Weighted cluster bounds for the t–J model on a chain with four-rings and four sites per cell at n = 1/4

Spin-½ electrons move on an infinite one-dimensional lattice with sites A, B, C and D in each cell, and the operators c are projected so that no site is doubly occupied. Each cell's bonds, with the far end's cell offset in brackets, are of four types:
  α: A–B, B–D
  β: A–C, C–D
  γ: B–B(1)
  δ: D–A(1)
Coordination numbers are 3 for A and D, 4 for B, and 2 for C.

  H = Σ_bonds [−t T_ij + J(S_i·S_j − (1/4) n_i n_j)],

with T_ij = Σ_σ (c†_iσ c_jσ + h.c.), n_i = n_i↑ + n_i↓ and S_i the spin at i. Here t = 1 and J = 0.5. There are n = 1/4 electrons per site, or 1 per cell, and e is the ground-state energy per site. How well do clusters of 2 to 10 sites bound e from below?

Bounds are rounded outwards (lower ones down, upper ones up), and levels are rounded down unless marked “about”; a tiny safety margin can shift even round values. Unless stated otherwise, gaps and percentages come from the printed numbers.

Single bonds. Sharing each site's terms equally among its bonds writes H − μ Σ n_i, with μ = −3, as a sum of two-site operators h.
  α, 2 per cell (1 = A, 2 = B): h = −T_12 + 0.5 S_1·S_2 − 0.125 n_1 n_2 + n_1 + 0.75 n_2. With N = 0 to 2 electrons the lowest levels are 0, 0.875 − 0.125√65 ≥ −0.1328 and 1.25.
  β, 2 per cell (1 = A, 2 = C): h = −T_12 + 0.5 S_1·S_2 − 0.125 n_1 n_2 + n_1 + 1.5 n_2. The levels are 0, 1.25 − 0.25√17 ≥ 0.2192 and 2.
  γ, 1 per cell (1 = B, 2 = B): h = −T_12 + 0.5 S_1·S_2 − 0.125 n_1 n_2 + 0.75(n_1 + n_2). The levels are 0, −0.25 and 1.
  δ, 1 per cell (1 = D, 2 = A): h = −T_12 + 0.5 S_1·S_2 − 0.125 n_1 n_2 + (n_1 + n_2). The levels are 0, 0 and 1.5.
A cell has ⟨Σ n_i⟩ = 1, so e ≥ [2 × (−0.1328) + 2 × (0) − 0.25 + 0 − 3]/4 = −0.8789.

Upper bounds come from trial states. Uncorrelated sites, filled at random, have energy −3/256. A Fermi sea with one fixed spin direction on each site (a net spin of 0.12 per site) gives e ≤ −0.5651. Matrix-product states of bond dimension 16, 40 and 100 give e ≤ −0.6282, −0.6319 and −0.6325. A gap is the distance from a lower bound to −0.6325, relative to the energy −3/256 + 0.6325 ≈ 0.6208 gained over the uncorrelated sites.

Anderson's clusters. Averaging a ground state over the lattice's symmetries keeps its energy and gives equivalent terms equal means. The equivalent sites are A ~ D. So if a cluster operator h has the same total coefficient, for each type of term, as one cell of H − μ Σ n_i, then 4e − μ = ⟨h⟩, which is at least the lowest level λ of h over all sectors of particle number and Sᶻ. Each bound has its own best μ, and a cluster's means refer to a mixture of the lowest states of h with the right density. Several clusters (I, II, …) may share h, and then their λ add. In equal sharing, each of them counts once for every symmetric copy that it has per cell. The table gives the lower bound on e when each total is shared equally, and when the shares are optimized. Sites are named by position, so B1 is site B of cell 1.
row | sites | shape | bonds | largest sector | equal weights | optimized | gap | seconds
(a) | A0 B0 C0; B0 D0 A1; B0 D0 B1 | path; path; path | 1α 1β; 1α 1δ; 1α 1γ | 6 | −0.8847 | −0.7956 | 26% | 0.1
(b) | C0 D0 A1; B0 D0 B1 | path; path | 1β 1δ; 1α 1γ | 6 | −0.8742 | −0.7956 | 26% | <0.1
(c) | B0 D0 A1 B1; A0 B0 C0 D0 | 4-ring; 4-ring | 2α 1γ 1δ; 2α 2β | 12 | −0.7614 | −0.7501 | 19% | 0.1
(d) | B0 C0 D0 A1; A0 B0 D0 B1 | star; star | 1α 1β 1δ; 2α 1γ | 12 | −0.9201 | −0.7549 | 20% | 0.1
(e) | B0 C0 D0 A1 B1 | 4-ring, one dangling site | 2α 1β 1γ 1δ | 30 | −0.7393 | −0.7206 | 14% | 0.1
(f) | A0 B0 C0 D0 A1 B1 | two 4-rings | 3α 2β 1γ 1δ | 90 | −0.7184 | −0.7075 | 12% | 0.1
(g) | A0 B0 C0 D0 A1 B1 C1 | two 4-rings, one dangling site | 3α 3β 1γ 1δ | 210 | −0.7259 | −0.7058 | 12% | 0.3
(h) | B0 D0 A1 B1 C1 D1 B2 | two 4-rings, one dangling site | 3α 2β 2γ 1δ | 210 | −0.7386 | −0.7016 | 11% | 0.3
(i) | A0 B0 C0 D0 A1 B1 C1 D1 | three 4-rings | 4α 4β 1γ 1δ | 560 | −0.7363 | −0.7052 | 12% | 0.3
(j) | B0 D0 A1 B1 C1 D1 A2 B2 | three 4-rings | 4α 2β 2γ 2δ | 560 | −0.7187 | −0.6858 | 8.6% | 0.3
(k) | A0 B0 C0 D0 A1 B1 C1 D1 A2 | three 4-rings, one dangling site | 4α 4β 1γ 2δ | 1680 | −0.7066 | −0.6857 | 8.6% | 2
(l) | B0 C0 D0 A1 B1 C1 D1 A2 B2 | three 4-rings, one dangling site | 4α 3β 2γ 2δ | 1680 | −0.6970 | −0.6752 | 6.9% | 2
(m) | A0 B0 C0 D0 A1 B1 C1 D1 A2 B2 | four 4-rings | 5α 4β 2γ 2δ | 4200 | −0.6774 | −0.6609 | 4.6% | 17
(n) | B0 A1 B1 C1 D1 A2 B2 C2 D2 B3 | three 4-rings, two dangling sites | 4α 4β 3γ 1δ | 4200 | −0.7173 | −0.6635 | 5.0% | 5
With equal weights (d), (g), (h), (i), (j) and (n) each lose to some smaller cluster. Optimized, (l) with 9 sites beats every equal-weight row.

Number the sites as listed, from 1. Row (b) has bonds β 12, δ 23 in I and α 12, γ 13 in II. Its optimized weights, at μ = −2.75, round to
  h on I = −2 T_12 − T_23 + S_1·S_2 + 0.5 S_2·S_3 − 0.25 n_1 n_2 − 0.125 n_2 n_3 + 2.46 n_2 + n_3 + 2.75 n_1.
  h on II = −2 T_12 − T_13 + S_1·S_2 + 0.5 S_1·S_3 − 0.25 n_1 n_2 − 0.125 n_1 n_3 + 2.04 n_2 + 2.18 n_1 + 0.57 n_3.
With 0, 1, 2, … electrons the lowest levels are about 0.000, 0.002, 1.18, 5.03 on I; 0.00, −0.434, 0.26, 3.61 on II. The proved minima give e ≥ [−0.0001 − 0.4336 − 2.75]/4 ≥ −0.7960. A separate certificate, not shown, has less rounded coefficients, and its own minima over all particle numbers give −0.7956.

Row (c) has bonds α 12 34, γ 14, δ 23 in I and α 12 24, β 13 34 in II. Its optimized weights, at μ = −2.01, round to
  h on I = −1.08(T_12 + T_34)/2 − T_14 − T_23 − 0.56(S_1·S_2 + S_3·S_4)/2 + 0.5 S_1·S_4 + 0.5 S_2·S_3 + 1.29(n_1 n_2 + n_3 n_4)/2 − 0.125 n_1 n_4 − 0.125 n_2 n_3 + 1.11(n_2 + n_3)/2 + 1.1(n_1 + n_4)/2.
  h on II = −0.92(T_12 + T_24)/2 − 2(T_13 + T_34)/2 + 1.56(S_1·S_2 + S_2·S_4)/2 + (S_1·S_3 + S_3·S_4)/2 − 1.54(n_1 n_2 + n_2 n_4)/2 − 0.25(n_1 n_3 + n_3 n_4)/2 + 2.91(n_1 + n_4)/2 + 0.91 n_2 + 2.01 n_3.
The levels are about 0.00, −0.988, −0.986, 0.43, 2.46 on I; 0.000, −0.003, −0.005, 0.69, 2.76 on II. The proved minima give e ≥ [−0.9876 − 0.0048 − 2.01]/4 = −0.7506. A separate certificate with less rounded coefficients gives −0.7501.

Row (e) has bonds α 13 45, β 23, γ 15, δ 34. Its optimized weights, at μ = −2.08, round to
  h = −2.12 T_13 + 0.12 T_45 − 2 T_23 − T_15 − T_34 + 1.48 S_1·S_3 − 0.48 S_4·S_5 + S_2·S_3 + 0.5 S_1·S_5 + 0.5 S_3·S_4 − 1.43 n_1 n_3 + 1.18 n_4 n_5 − 0.25 n_2 n_3 − 0.125 n_1 n_5 − 0.125 n_3 n_4 + 4.04 n_3 + 0.12 n_4 + 1.95 n_1 + 0.13 n_5 + 2.08 n_2.
The levels are about 0.00, −0.803, −0.800, 0.06, 2.07, 6.04. The proved minimum gives e ≥ [−0.8030 − 2.08]/4 ≥ −0.7208. A separate certificate with less rounded coefficients gives −0.7206.

Row (j) has bonds α 12 34 46 78, β 35 56, γ 14 48, δ 23 67. In its certificate, at μ = −1.54, h is the sum over rows of the coefficient times the average of the operators.
operators | equal share | mean at equal shares (uncertified) | optimized coefficient, rounded
T_ij on α bonds, total −2:
  T_12, T_78 | 1/2 | 0.30 | −0.11
  T_34, T_46 | 1/2 | 0.53 | −1.89
S_i·S_j on α bonds, total 1:
  S_1·S_2, S_7·S_8 | 1/2 | −0.005 | 0.45
  S_3·S_4, S_4·S_6 | 1/2 | −0.07 | 0.55
n_i n_j on α bonds, total −0.25:
  n_1 n_2, n_7 n_8 | 1/2 | 0.01 | 0.46
  n_3 n_4, n_4 n_6 | 1/2 | 0.10 | −0.71
n_i on A and D, total 3.08:
  n_2, n_7 | 1/2 | 0.14 | 0.14
  n_3, n_6 | 1/2 | 0.35 | 2.94
n_i on B, total 1.54:
  n_1, n_8 | 2/3 | 0.19 | 0.01
  n_4 | 1/3 | 0.40 | 1.53
The terms that leave no choice add −2(T_35 + T_56)/2 − (T_14 + T_48)/2 − (T_23 + T_67)/2 + (S_3·S_5 + S_5·S_6)/2 − 0.25(n_3 n_5 + n_5 n_6)/2 + 0.5(S_1·S_4 + S_4·S_8)/2 − 0.125(n_1 n_4 + n_4 n_8)/2 + 0.5(S_2·S_3 + S_6·S_7)/2 − 0.125(n_2 n_3 + n_6 n_7)/2 + 1.54 n_5.
The levels are about 0.00, −0.79, −1.203, −1.202, −1.14, −0.75, −0.11, 1.94, 4.13. The proved minimum gives e ≥ [−1.2029 − 1.54]/4 ≥ −0.6858. Equal weights let ⟨T_34⟩ exceed ⟨T_12⟩ by 0.23, and the optimum brings both to about 0.46.

Reweighting (j) gains 0.0329, or 38% of its gap at equal weights. By the unrounded bounds of separate runs, reweighting only n_i gives 83% of that gain, only n_i n_j gives 77%, only S_i·S_j gives 75% and only T_ij gives 42%. Reweighting all but n_i gives 92%, all but n_i n_j gives over 99%, all but S_i·S_j gives over 99% and all but T_ij gives 96%.

The gap 0.0533 of (j) splits among the terms of H by the difference of their uncertified means:
term | coefficient per site | mean in the bound | in the best trial state | part of the gap
T_ij on β bonds | −0.5 | 0.404 | 0.368 | 0.018
T_ij on γ bonds | −0.25 | 0.484 | 0.378 | 0.027
T_ij on δ bonds | −0.25 | 0.434 | 0.405 | 0.007
S_i·S_j on γ bonds | 0.125 | −0.034 | −0.020 | 0.002
Eight smaller terms, not listed, make up −0.001.

Result: −0.6609 ≤ e ≤ −0.6325, a gap of 4.6%. The lower bound comes from row (m), by a separate certificate that is not shown. The best mean-field energy found, −0.5651, is too high by 0.0674 to 0.0958.